The least kinetic energy at given moments

(a) A state of a particle on the unit 3-sphere has ⟨c⟩ = 4/11, ⟨c²⟩ = 19/44, ⟨c³⟩ = 9/44, ⟨c⁴⟩ = 47/176, ⟨c⁵⟩ = 3/22 and ⟨c⁶⟩ = 3/16, where c = cos θ and θ is the angle from a pole. Bound the least possible value T of ‖∇ψ‖² for such a state, with ‖ψ‖ = 1.
(b) As in (a), with ⟨c⟩ = 4/7, ⟨c²⟩ = 25/56, ⟨c³⟩ = 9/28, ⟨c⁴⟩ = 31/112, ⟨c⁵⟩ = 3/14 and ⟨c⁶⟩ = 87/448.

Bounds are rounded outwards (lower ones down, upper ones up). Gaps and percentages come from the rounded numbers as printed.

(a) Every real W(θ) gives T ≥ ⟨div W − W²⟩, where div W = W′ + 2W cot θ. For W = ΣaᵢWᵢ that is a·b − a·Ma, with bᵢ = ⟨div Wᵢ⟩ and Mᵢⱼ = ⟨WᵢWⱼ⟩, and it is largest at Ma = b/2.

Take W₁ = sin θ:
  b₁ = ⟨3c⟩ = 12/11
  M₁₁ = ⟨−c² + 1⟩ = −19/44 + 1 = 25/44
The best field is W = (24/25) sin θ, so T ≥ ((24/25)·(12/11))/2 = 144/275 > 0.5236.

Add W₂ = c sin θ:
  b₂ = ⟨4c² − 1⟩ = 19/11 − 1 = 8/11
  M₁₂ = ⟨−c³ + c⟩ = −9/44 + 4/11 = 7/44
  M₂₂ = ⟨−c⁴ + c²⟩ = −47/176 + 19/44 = 29/176
The best field is W = (928c/529 + 248/529) sin θ, so T ≥ ((248/529)·(12/11) + (928/529)·(8/11))/2 = 5200/5819 > 0.8936.

Add W₃ = c² sin θ:
  b₃ = ⟨5c³ − 2c⟩ = 45/44 − 8/11 = 13/44
  M₁₃ = ⟨−c⁴ + c²⟩ = −47/176 + 19/44 = 29/176
  M₂₃ = ⟨−c⁵ + c³⟩ = −3/22 + 9/44 = 3/44
  M₃₃ = ⟨−c⁶ + c⁴⟩ = −3/16 + 47/176 = 7/88
The best field is W = (−18296c²/10323 + 21464c/10323 + 9206/10323) sin θ, so T ≥ ((9206/10323)·(12/11) + (21464/10323)·(8/11) − (18296/10323)·(13/44))/2 > 0.9806.

The given moments are those of ψ = 1 + c + 2c², as follows from ⟨cⁿ⁺²⟩/⟨cⁿ⟩ = (n + 1)/(n + 4) and odd moments vanishing on the bare measure. In those averages
  norm = ⟨4c⁴ + 4c³ + 5c² + 2c + 1⟩ = 1/2 + 5/4 + 1 = 11/4
  kinetic = ⟨−16c⁴ − 8c³ + 15c² + 8c + 1⟩ = −2 + 15/4 + 1 = 11/4
so T ≤ (11/4)/(11/4) = 1.

So 0.9806 ≤ T ≤ 1.0000, a gap of 1.9% of the upper bound. The successive lower bounds 0.5236, 0.8936 and 0.9806 reach 52%, 89% and 98.1% of it.

(b) Take W₁ = sin θ:
  b₁ = ⟨3c⟩ = 12/7
  M₁₁ = ⟨−c² + 1⟩ = −25/56 + 1 = 31/56
The best field is W = (48/31) sin θ, so T ≥ ((48/31)·(12/7))/2 = 288/217 > 1.3271.

Add W₂ = c sin θ:
  b₂ = ⟨4c² − 1⟩ = 25/14 − 1 = 11/14
  M₁₂ = ⟨−c³ + c⟩ = −9/28 + 4/7 = 1/4
  M₂₂ = ⟨−c⁴ + c²⟩ = −31/112 + 25/56 = 19/112
The best field is W = (20c/197 + 296/197) sin θ, so T ≥ ((296/197)·(12/7) + (20/197)·(11/14))/2 = 1831/1379 > 1.3277.

Add W₃ = c² sin θ:
  b₃ = ⟨5c³ − 2c⟩ = 45/28 − 8/7 = 13/28
  M₁₃ = ⟨−c⁴ + c²⟩ = −31/112 + 25/56 = 19/112
  M₂₃ = ⟨−c⁵ + c³⟩ = −3/14 + 9/28 = 3/28
  M₃₃ = ⟨−c⁶ + c⁴⟩ = −87/448 + 31/112 = 37/448
The best field is W = (−2968c²/1251 + 1724c/1251 + 2068/1251) sin θ, so T ≥ ((2068/1251)·(12/7) + (1724/1251)·(11/14) − (2968/1251)·(13/28))/2 = 12326/8757 > 1.4075.

The given moments are those of ψ = 1 + 2c + 2c², as follows from ⟨cⁿ⁺²⟩/⟨cⁿ⟩ = (n + 1)/(n + 4) and odd moments vanishing on the bare measure. In those averages
  norm = ⟨4c⁴ + 8c³ + 8c² + 4c + 1⟩ = 1/2 + 2 + 1 = 7/2
  kinetic = ⟨−16c⁴ − 16c³ + 12c² + 16c + 4⟩ = −2 + 3 + 4 = 5
so T ≤ 5/(7/2) = 10/7 < 1.4286.

So 1.4075 ≤ T ≤ 1.4286, a gap of 1.5% of the upper bound. The successive lower bounds 1.3271, 1.3277 and 1.4075 reach 92.9%, 92.9% and 98.5% of it.